Li₂⁵⁺ along a magnetic field of 2.4e10 T

Nuclei of charges 3 and 3 are fixed on the z axis at −0.1 and 0.1, at distances r₁ and r₂ from the electron. In atomic units the nonrelativistic electron has H = ½(p + A)² − 50000 − 3/r₁ − 3/r₂, with A = 50000(−y, x, 0), so B = 100000, and the lowest Landau level is at 0. In the 3D continuum, enclose E, the lowest level with L_z = −3.

Bounds, including those on constants and percentages, are rounded outwards (lower ones down, upper ones up), as are the least and greatest depths. Gaps and percentages come from the printed numbers.

A share 0.0034 of p²/2 holds the united charge's level n = 4 at −1.125/0.0034, and lowers the Landau level by 200000(1 − √0.9966) ≈ 340.3, so E ≥ −672.

The Landau level n costs 100000n. Let Vₙ(z) be the attraction's element between levels 0 and n. A unit charge at the origin has V₀ = √50000·[(15 − 18ζ² + 12ζ⁴ − 8ζ⁶)g + 30ζ − 16ζ³ + 8ζ⁵]/48, with ζ = √50000·|z| and g = √π exp(ζ²) erfc ζ. That peaks at (5/16)√(50000π) ≤ 123.9, where (Vₙ/V₀)² = 1/16, 9/640 and 5/1024 for n = 1, 2, 3, and falls as 1/|z| − 0.00004/|z|³. On n ≥ 1, a computed matrix norm gives 1/r ≤ 0.43n√B, so the attraction uses at most 6·0.43/√100000 ≤ 0.0082 of those levels' cost. Completing the square on them puts E between the lowest levels of the 1D wells V₀ (of all the nuclei) and
  W = V₀ + Y/0.9918,  Y = Σ Vₙχₙ over all n ≥ 1.
Freezing z gives χₙ = Vₙ/(100000n), and Schur's test allows the smoothed χₙ = (100000n + ½p_z²)⁻¹Vₙ. The table's Y is summed from unrounded Vₙ.
z | axial attraction | V₀ | V₁ | V₂ | frozen Y | smoothed Y
0 | 60.0 | 59.8 | 0.118 | 5.5e-4 | 1.4e-7 | 1.4e-7
0.1 | ∞ | 387 | 92.9 | 44 | 0.10 | 0.085
0.10225 | 1350 | 369 | 81.0 | 35 | 0.074 | 0.067
0.1045 | 681 | 332 | 59.1 | 21 | 0.038 | 0.037
0.109 | 348 | 256 | 27.4 | 6.3 | 0.0077 | 0.0087
0.118 | 180 | 164 | 7.01 | 0.72 | 4.9e-4 | 5.6e-4
0.145 | 78.9 | 77.6 | 0.617 | 0.013 | 3.8e-6 | 3.9e-6
0.28 | 24.6 | 24.5 | 0.0113 | 1.5e-5 | 1.3e-9 | 1.3e-9

The nodes of u″ = −q²u, q² = 2(depth + ε), count the levels below ε. Take ε = −138 with the frozen W's greatest depth in each step, and ε = −86 with V₀'s least. Start from u′(0) = 0, by symmetry, and carry q and u′/u unrounded.
z | greatest | q | final u′/u | least | q | final u′/u
0 to 0.05 | 79.1 | 10.9i | 5.37 | 59.7 | 7.25i | 2.52
0.05 to 0.07 | 114 | 6.93i | 5.72 | 78.9 | 3.77i | 2.67
0.07 to 0.083 | 174 | 8.49 | 4.44 | 113 | 7.35 | 1.90
0.083 to 0.091 | 258 | 15.5 | 2.43 | 172 | 13.1 | 0.511
0.091 to 0.096 | 342 | 20.2 | 0.377 | 256 | 18.4 | −1.19
0.096 to 0.104 | 387 | 22.3 | −3.64 | 340 | 22.5 | −5.35
0.104 to 0.11 | 342 | 20.2 | −6.24 | 241 | 17.6 | −7.46
0.11 to 0.118 | 242 | 14.4 | −8.32 | 163 | 12.4 | −9.25
0.118 to 0.13 | 164 | 7.21 | −9.95 | 108 | 6.63 | −11.0
0.13 to 0.16 | 110 | 7.48i | −11.7 | 60.9 | 7.09i | −14.1
Beyond 0.16 the depths 61.2 and 0 add a node if u′/u < −12.4 and −13.1. With 0 and 1 nodes in z > 0, −138 ≤ E ≤ −86.

With fine steps, and χ₁ to χ_N smoothed and used in the trial f(z)(|0⟩ + Σχₙ|n⟩):
N | lower | upper | gap/binding | seconds
0 | −110.830 | −110.816 | 0.013% | 0.7
1 | −110.8295 | −110.8219 | 0.0069% | 0.6
3 | −110.8295 | −110.8224 | 0.0064% | 0.7
10 | −110.8295 | −110.8225 | 0.0063% | 0.7
Relative gaps use the electron's binding energy at the best upper bound, 110.8225, or about 3020 eV. The adiabatic approximation, which keeps V₀ alone, has its level between −110.8231 and −110.8163. So the fine steps account for a gap of at most 0.0062%, and that approximation misses at most 0.012% of the binding. The binding energy is overstated 6.1 times by the shared kinetic energy.

The adiabatic state has ⟨V₀⟩ ≈ 134 and √⟨z²⟩ ≈ 0.107 (uncertified), and rms distance from the axis √(8/100000) ≈ 0.00894.

At spacing R the nuclei repel with 9/R:
R | E from | to | total from | to
0.05 | −180.337 | −180.326 | −0.337 | −0.326
0.1 | −145.962 | −145.952 | −55.962 | −55.952
0.15 | −124.415 | −124.407 | −64.415 | −64.407
0.2 | −110.830 | −110.822 | −65.830 | −65.822
0.3 | −96.329 | −96.322 | −66.329 | −66.322
0.4 | −90.037 | −90.030 | −67.537 | −67.530
0.8 | −84.234 | −84.227 | −72.984 | −72.977
These points don't bracket a minimum. A lone Li²⁺ with L_z = −3 has its lowest level between −80.438 and −80.431, below every total here.